Electrons at fillings 1/6, 2/7 and 4/9 of graphene's N = 3 Landau level, above a metal gate

Spin-polarized electrons on the infinite plane are confined to graphene's N = 3 Landau level, with ν particles per flux quantum. Lengths are in magnetic lengths ℓ, and energies in e²/ℓ. A metal plane at distance 2 gives each charge an opposite image. The pair potential is v(r) = 1/r − 1/√(r² + 16), with transform v̂(k) = 2π(1 − exp(−4k))/k. The level's form factor is F = 1 − (5/4)x + (1/4)x² − (1/96)x³, with x = k². We bound ε, the least interaction energy per particle less the uniform mean field, in this projected model.

Bounds are rounded outwards: lower ones and their terms down, and upper ones (the trial states' energies) up. Gaps and percentages come from the printed numbers.

The guiding centres Rⱼ have a structure factor s = ⟨|Σⱼ exp(ik·Rⱼ)|²⟩/N ≥ 0, averaged over angles and without the mean density's peak. Write x = k² and [f] = ∫s f exp(−x/2) dx. A particle has on average aₘ = 2ν − 2(−1)ᵐ + [Lₘ] ≥ 0 partners of relative angular momentum m, with Laguerre's Lₘ(x). The statistics make aₘ = 0 for even m. With U = (1 − (5/4)x + (1/4)x² − (1/96)x³)² v̂/(4π), ε = ε₀ + [U]/2, where ε₀ = −½∫U exp(−x/2) dx = −0.21699, rounded down. Since s ≥ 0, any W ≤ U has [W] ≤ [U]. A certificate is a W whose moment the constraints bound from below. Interval arithmetic proves each inequality for all x > 0.

Those are the pair constraints. For three-fermion operators O, ⟨O†O + OO†⟩ ≥ 0 gives matrix conditions on the same unknowns. T2 is for a pair with odd m and a hole with angular momentum j about it, up to some m + j. Its diagonal is aₘ/4 + [ψ] ≥ 1, where ψ = 2(i!/(i + l)!) xˡ Lᵢ⁽ˡ⁾(x)² exp(−x/2), i = min(m, j) and l = |m − j|. T1 is for three particles, up to some total angular momentum, and starts with 3a₁ + a₃ ≥ 16 − 16/(3ν).

ν = 1/6.
W = 0.0738L₀ + 0.0276L₂ + 0.0203L₃ + 0.0394L₄ + 0.0374L₅ + 0.0203L₆ + 0.0048L₇ = 0.2236 − 0.6161x + 1.1042x²/2 − 1.1259x³/6 + 0.6989x⁴/24 − 0.26x⁵/120 + 0.0539x⁶/720 − 0.0048x⁷/5040 ≤ U

x | 0.5 | 1.1 | 2 | 4.2 | 7 | 9.9 | 15
U | 0.1266 | 0.0035 | 0.1199 | 0.0913 | 0.1624 | 1.450 | 1.443
W | 0.0319 | 0.0034 | 0.0999 | 0.0912 | 0.1268 | 1.448 | 0.8072

So [W] = 0.1972 − 0.4472ν + 0.0203a₃ + 0.0374a₅ + 0.0048a₇, and ε ≥ −0.21699 + 0.06133 = −0.15566.

ν = 2/7.
W = 0.0662L₀ + 0.0268L₂ + 0.0169L₃ + 0.0351L₄ + 0.0331L₅ + 0.0175L₆ + 0.0032L₇ = 0.1988 − 0.5376x + 0.9488x²/2 − 0.9503x³/6 + 0.5751x⁴/24 − 0.2053x⁵/120 + 0.0399x⁶/720 − 0.0032x⁷/5040 ≤ U

x | 0.5 | 1.1 | 2 | 4.9 | 7 | 10.9 | 15
U | 0.1266 | 0.0035 | 0.1199 | 0.0274 | 0.1624 | 1.949 | 1.443
W | 0.0302 | 0.0031 | 0.0863 | 0.0265 | 0.1325 | 1.941 | 1.017

So [W] = 0.1848 − 0.3976ν + 0.0169a₃ + 0.0331a₅ + 0.0032a₇, and ε ≥ −0.21699 + 0.03560 = −0.18139.

ν = 4/9. Use T2 for m = 1 and j = 1, with ψ = 2(1 − x)² exp(−x/2). The optimum with pair constraints alone violates it, with a₁/4 + [ψ] = 0.828.
W = 0.03577L₀ + 0.00918L₁ + 0.01535L₂ + 0.02159L₄ + 0.02414L₅ + 0.01303L₆ + 0.00155L₇ + 0.03672ψ = 0.12061 − 0.33597x + 0.61429x²/2 − 0.64261x³/6 + 0.39199x⁴/24 − 0.13487x⁵/120 + 0.02388x⁶/720 − 0.00155x⁷/5040 + 0.03672ψ ≤ U

x | 0.5 | 1 | 2 | 4 | 5.4 | 7 | 13
U | 0.1266 | 0.0001 | 0.1199 | 0.1111 | 0.0022 | 0.1624 | 2.348
W | 0.0313 | −0.0001 | 0.0749 | 0.0871 | 0.0021 | 0.1373 | 2.348

So [W] = 0.13846 − 0.24122ν + 0.02414a₅ + 0.00155a₇ + 0.03672(a₁/4 + [ψ] − 1), and ε ≥ −0.21699 + 0.01562 = −0.20137.

Upper bounds come from Hartree–Fock states. Uniform occupation gives νε₀, and each density wave adds its direct energy less its exchange. Each crystal starts as named and is iterated towards self-consistency, which changes its pattern where marked.

State | ν = 1/6 | ν = 2/7 | ν = 4/9
uniform occupation | −0.0361 | −0.0619 | −0.0964
stripes | −0.1149 (period 6.4) | −0.1431 (period 6.5) | −0.1668 (period 6.7)
triangular Wigner crystal | −0.1317 | −0.1160 | −0.1376
triangular crystal of 2-particle bubbles | −0.1194 | −0.1531 | −0.1480
triangular crystal of 3-particle bubbles | −0.0703 | −0.1481 | −0.1649
triangular crystal of 4-particle bubbles | −0.1275 (relaxed to another pattern) | −0.1182 | −0.1644
triangular crystal of 5-particle bubbles | – | −0.0822 | −0.1555

Optimized lower bounds follow, first from the pair constraints up to a given m, and last with one group of them left out.

Constraints | ν = 1/6 | ν = 2/7 | ν = 4/9 | Time
s ≥ 0 alone | −0.2170 | −0.2170 | −0.2170 | –
m ≤ 1 | −0.2170 | −0.2170 | −0.2170 | 0.1 s
m ≤ 3 | −0.2170 | −0.2170 | −0.2170 | 0.1 s
m ≤ 5 | −0.1958 | −0.2050 | −0.2129 | 0.07 s
m ≤ 7 | −0.1555 | −0.1810 | −0.2034 | 0.06 s
m ≤ 11 | −0.1521 | −0.1799 | −0.2019 | 0.1 s
m ≤ 15 | −0.1520 | −0.1798 | −0.2018 | 0.2 s
m ≤ 19 | −0.1519 | −0.1798 | −0.2018 | 0.2 s
pairs and T1 to 15 | −0.1519 | −0.1798 | −0.1900 | 0.3 s
pairs and T2 to 4 | −0.1519 | −0.1798 | −0.2003 | 0.2 s
pairs and T2 to 10 | −0.1515 | −0.1754 | −0.1901 | 0.4 s
pairs and T1 to 15 and T2 to 16 | −0.1508 | −0.1749 | −0.1866 | 1.4 s
m ≤ 19 without the statistics' zeros | −0.1519 | −0.1801 | −0.2030 | –
m ≤ 19 without aₘ ≥ 0 | −0.2153 | −0.2155 | −0.2159 | –

With gaps relative to the best trial state's gain over uniform occupation:
At ν = 1/6, −0.1508 ≤ ε ≤ −0.1317 (20%); T1 and T2 close 5.4% of the gap that pairs leave.
At ν = 2/7, −0.1749 ≤ ε ≤ −0.1531 (24%); T1 and T2 close 18% of the gap that pairs leave.
At ν = 4/9, −0.1866 ≤ ε ≤ −0.1668 (28%); T1 and T2 close 43% of the gap that pairs leave.

The first amplitudes at the relaxations' optima are uncertified, and 0 means under 0.0005.

m | 1 | 3 | 5 | 7
pseudopotential Vₘ | 0.166 | 0.142 | 0.127 | 0.0697
ν = 1/6: aₘ with pair constraints | 0.06 | 0 | 0 | 0
with T1 and T2 | 0.07 | 0 | 0 | 0
in the best trial state | 0.003 | 0.05 | 0.28 | 0.81
ν = 2/7: aₘ with pair constraints | 1.13 | 0 | 0 | 0
with T1 and T2 | 1.19 | 0 | 0 | 0.79
in the best trial state | 1.01 | 0.14 | 0.59 | 1.18
ν = 4/9: aₘ with pair constraints | 2.12 | 0.60 | 0 | 2.54
with T1 and T2 | 1.76 | 1.04 | 0.51 | 2.47
in the best trial state | 1.87 | 1.08 | 1.17 | 1.52